Bosons with three-body repulsion on the sawtooth chain at filling 2

Each site of the infinite sawtooth chain (a base chain of A sites, with a tip B joined to both ends of each base bond) holds any number of bosons, n = b†b. An A site (1/2 of all) has 2 tip bonds and 2 base bonds, and a B site has 2 tip bonds.
H = −Σ_tip K_ij − ¼ Σ_base K_ij + Σ u_i, with K_ij = b_i†b_j + h.c. and u = 6n(n − 1) + (40/3)n(n − 1)(n − 2).
Bound e, the lowest energy per site at mean density ⟨n⟩ = 2.

Bounds and percentage ranges are rounded outwards (lower ends down, upper ends up). Gaps and other percentages come from the printed numbers.

Anderson's bound writes H as a sum of overlapping cluster Hamiltonians h, each at least its lowest level. A chemical potential handles the density: replacing u by v = u − 20n shifts e by −40. Each h conserves N = Σ n, so small N can be diagonalized (levels at or near the minimum are rounded down, to certified floors). For the tail of large N, h is bounded by a sum of one-site floors, since ±K_ij ≤ n_i + n_j.
A tip bond, from A to B, has h = −K₁₂ + 0.4v₁ + ½v₂. On |0, 4⟩, |1, 3⟩, |2, 2⟩, |3, 1⟩, |4, 0⟩ it is [156, −2, 0, 0, 0; −2, 20, −√6, 0, 0; 0, −√6, −25.2, −√6, 0; 0, 0, −√6, 12.4, −2; 0, 0, 0, −2, 124.8]. For N = 0…4 the lowest levels are 0, −10.41421, −18.69307, −23.70047, −25.490423. For whole n the floor is (16/3)n³ − 13.6n² − (11/15)n ≥ 40n − 100.6 on A and (20/3)n³ − 17n² − (2/3)n ≥ 40n − 96 on B, so h ≥ 40N − 196.6, which is at least 3.4 from N = 5 on.
A base bond has h = −¼K₁₂ + 0.1(v₁ + v₂). On |2, 2⟩, |3, 1⟩, |4, 0⟩ (symmetrized) it is [−5.6, −½√3, 0; −½√3, 3.6, −1/2; 0, −1/2, 31.2]. For N = 0…4 the lowest levels are 0, −2.25, −4.18103, −5.31717, −5.680871. For whole n the floor is (4/3)n³ − 3.4n² − (11/60)n ≥ 8n − 19.3 on each end, so h ≥ 8N − 38.6, which is at least 1.4 from N = 5 on.
So e ≥ 40 − 25.490423 + 1/2 × (−5.680871) ≥ 11.66914.

Trial states bound e from above. The best Gutzwiller product of one-site states that was found has n = 2. On-site energy 12 and hopping 0 give e ≤ 12.00000. Products of clusters of 2 sites, holding 1/2 of the tip bonds, give 11.93487. A pair gas starts from n = 2 everywhere, with energy 12. Exciting a bond to (|3, 1⟩ + |1, 3⟩)/√2 costs Δ = 92, with matrix element τ = 2√3 and ½√3 on tip and base bonds. Let ψ be the square root of a distribution that excites disjoint bonds with weight y² each, y = 0.037 and 0.0094. As ψ ≥ 0 and no off-diagonal element of H is positive, other hops can be dropped, and a bond that is excited with probability w adds at most w(Δ − 2τ/y). The monomer–dimer recursion gives w ≥ 0.00136316 and 0.0000878554. With 1 and 1/2 bonds per site that adds at most −0.133892, so e ≤ 11.86611. Matrix-product states of bond dimension 2, 4, 8 and 12 give 11.93127, 11.86290, 11.86291 and 11.86290.

In the table, a cluster's bonds first have equal weights within a class, each with its share of its ends. Then each u, n and bond gets its own weight. The chemical potential is optimized for every entry. Sectors up to the listed N (lower for a row's smaller clusters) are certified one by one, on symmetric states, which hold the lowest level by Perron–Frobenius. A star is all the bonds at one site. A star's rim is the bonds among its tips. An asterisk means that the tail's floor is reached, so a higher N could do better. Gaps from the reweighted bounds to 11.86290 are relative to T = 0.277, the size of the hopping energy in the matrix-product state.
clusters | sites | N ≤ | states in the largest sector | e ≥ (equal) | e ≥ (reweighted) | gap | seconds
bonds | 2, 2 | 24 | 25 | 11.66956 | 11.67197 | 69% | 0.3
triangles | 3 | 9 | 30 | 11.80475 | 11.80475 | 21% | 0.09
stars | 5, 3 | 18 | 2200 | 11.81205 | 11.85694 | 2.2% | 5
stars with their rims | 5, 3 | 14 | 1548 | 11.82879 | 11.86194* | 0.35% | 1

For the stars with their rims, leaving the weights of n, of u or of the bonds unoptimized gives 11.83765, 11.83296 or 11.83094. With all weights free, also making equivalent sites agree on every P(n) up to n = 5 gives 11.86236. Thus 11.86236 ≤ e ≤ 11.86290, and the Gutzwiller bound is too high by 49% to 50% of T.

With the hopping scaled by s, using reweighted stars with their rims (the Gutzwiller bound stays at 12):
s | e ≥
1/4 | 11.99151
1/2 | 11.96591
3/4 | 11.92283
5/4 | 11.78287 (limited by the tail)
3/2 | 11.68600
2 | 11.43404
As e is concave in s, the true hopping energy at s = 1 is at least (11.78287 − 11.8629)/0.25 = −0.32012 and at most (11.8629 − 11.92283)/0.25 = −0.23972.